The double occupancy of H in phosphine from density matrices under an energy cap

Phosphine, PH₃, has three equal bonds from P, spaced evenly about the z axis at the polar angle ∠HPz, one of them in the yz plane. It has P–H = 1.43 Å and ∠HPz = 57°. Ĥ is the Coulomb Hamiltonian of 8 electrons (10 more are frozen) in 7 orbitals: 4a₁² 2e⁴ 5a₁² of Hartree–Fock (RHF) in cc-pVDZ, and the 3 virtual combinations closest to the STO-3G space. Its rounded integrals define a finite-basis problem, not the continuum one. Energies are in mEh, with totals counted from E(RHF) = −342.470 Eh. The Fock levels are 4a₁ −853 (63% on P), 2e −515 (59% on H), 5a₁ −387 (86% on P), 3e 392 (59% on P) and 6a₁ 528 (51% on P). Percentages are uncertified weights of orbitals on sets of like atoms and, below, of vectors in excitations i → a of the RHF determinant (only the largest are listed).

ψ is the lowest of 260 ¹A′ states (in Cs), and A is the double occupancy of H, n↑n↓ in its atomic 1s orbital, averaged over the 3 such atoms. Operators are projected on these states. Atomic orbitals are the valence STO-3G functions, projected on the active orbitals and Löwdin-orthogonalized. Enclose ⟨A⟩ in ψ by semidefinite programs over the 365 elements of the one- and two-electron density matrices, given the electron number N, the spin S and an upper bound U on the energy. Bounds are rounded outwards. Widths are taken from the printed bounds; other table entries, intermediate steps and diagnostics use unrounded values.

On the ¹A′ states, verified factorizations give A₋ = 0 ≤ A ≤ A₊ = 1. Every state has ⟨O†O⟩ ≥ 0 for O ~ aa (D), a†a† (Q) and a†a (G), and ⟨O†O + OO†⟩ ≥ 0 for aaa (T1) and a†aa (T2). For O ~ a†a that keep its spin and spatial symmetry, the eigenstate ψ also obeys 11 Brillouin equations ⟨[Ĥ, O]⟩ = 0 (B) and, being the lowest, stability, ⟨[O†, [Ĥ, O]]⟩ ≥ 0 (St). So ⟨A⟩ lies between the extremes of A over all density matrices that pass these tests and have ⟨Ĥ⟩ ≤ U; no gap is needed. With U = −47.35, from full CI, verified dual solutions give these intervals, whose widths are in units of 0.0509, the distance from RHF's 0.3106 to the uncertified true 0.2597:
conditions | largest block | seconds | energy ≥ | ⟨A⟩ | width
D and occupations ≤ 2 | 18 | 0.16 | −1848 | [A₋, 1.00] | 20
DQ | 18 | 0.26 | −106 | [0.10, 0.36] | 5.1
DQG | 29 | 0.67 | −53.3 | [0.217, 0.298] | 1.6
DQG + B | 29 | 0.64 | −53.3 | [0.236, 0.278] | 0.83
DQG + T1 + T2 | 185 | 21 | −47.402 | [0.2559, 0.2634] | 0.15
DQG + T1 + T2 + B | 185 | 19 | −47.402 | [0.2577, 0.2616] | 0.077

B removes 48% of the DQG width. It cannot raise the energy bound, since the relaxed set is closed under orbital rotations. T1 and T2 take the distance from that bound to U from 5.95 to 0.052, for which a square-root law predicts a width of 0.081×√(0.052/5.95) ≈ 0.0076; it is 0.0075. Keeping occupations between 0 and 2, DQG + B gives [0.233, 0.279] without D, [0.220, 0.285] without Q and [0.15, 0.30] without G.

On states of this N and S, with the squares O†O sorted by O's spin, the DQG certificates read, with rounded multipliers, A − 0.217 ⪰ 0.00320(U − Ĥ) + squares, whose mean in ψ includes 51% from singlet G, 19% from singlet Q and 19% from triplet G; and 0.298 − A ⪰ 0.00355(U − Ĥ) + squares, whose mean in ψ includes 61% from singlet G, 14% from singlet Q and 12% from triplet Q. DQG's extreme one-electron density matrices (uncertified) differ most in:
element | at the minimum | in ψ | at the maximum
2e–3e | 0.058 | 0.005 | −0.056
4a₁–6a₁ | 0.040 | 0.006 | −0.027
5a₁–6a₁ | −0.023 | 0.013 | 0.034
2e (one orbital) | 1.960 | 1.975 | 1.979
The minimum has |⟨[Ĥ, O]⟩| = 110 for the rotation of 2e into 3e, and a violated doublet T2 condition, led by a†(2e) a(2e) a(6a₁). The maximum has |⟨[Ĥ, O]⟩| = 110 for the rotation of 2e into 3e, and a violated doublet T2 condition, led by a†(5a₁) a(4a₁) a(3e).

Looser caps give these intervals, beside the extremes over genuine states under the same cap:
cap U | all ¹A′ states (uncertified) | DQG | DQG + B | DQG + B + St
none | – | [A₋, A₊] | [A₋, 0.76] | [A₋, 0.59]
0 (RHF) | [0.15, 0.38] | [0.14, 0.39] | [0.19, 0.33] | [0.19, 0.32]
−46.1 (CISD) | [0.241, 0.278] | [0.214, 0.302] | [0.234, 0.280] | [0.234, 0.280]
−47.35 (full CI) | [0.2584, 0.2609] | [0.217, 0.298] | [0.236, 0.278] | [0.236, 0.278]

Under the RHF cap, DQG + B gives a narrower interval than perfect knowledge of which density matrices belong to states would. With no cap, B and St leave 59% of DQG's interval, and B alone 76%. The RHF value, 0.31062, is first excluded by DQG, and DQG + T1 + T2 + B proves that correlation in this space lowers ⟨A⟩ by 0.0490 to 0.0530.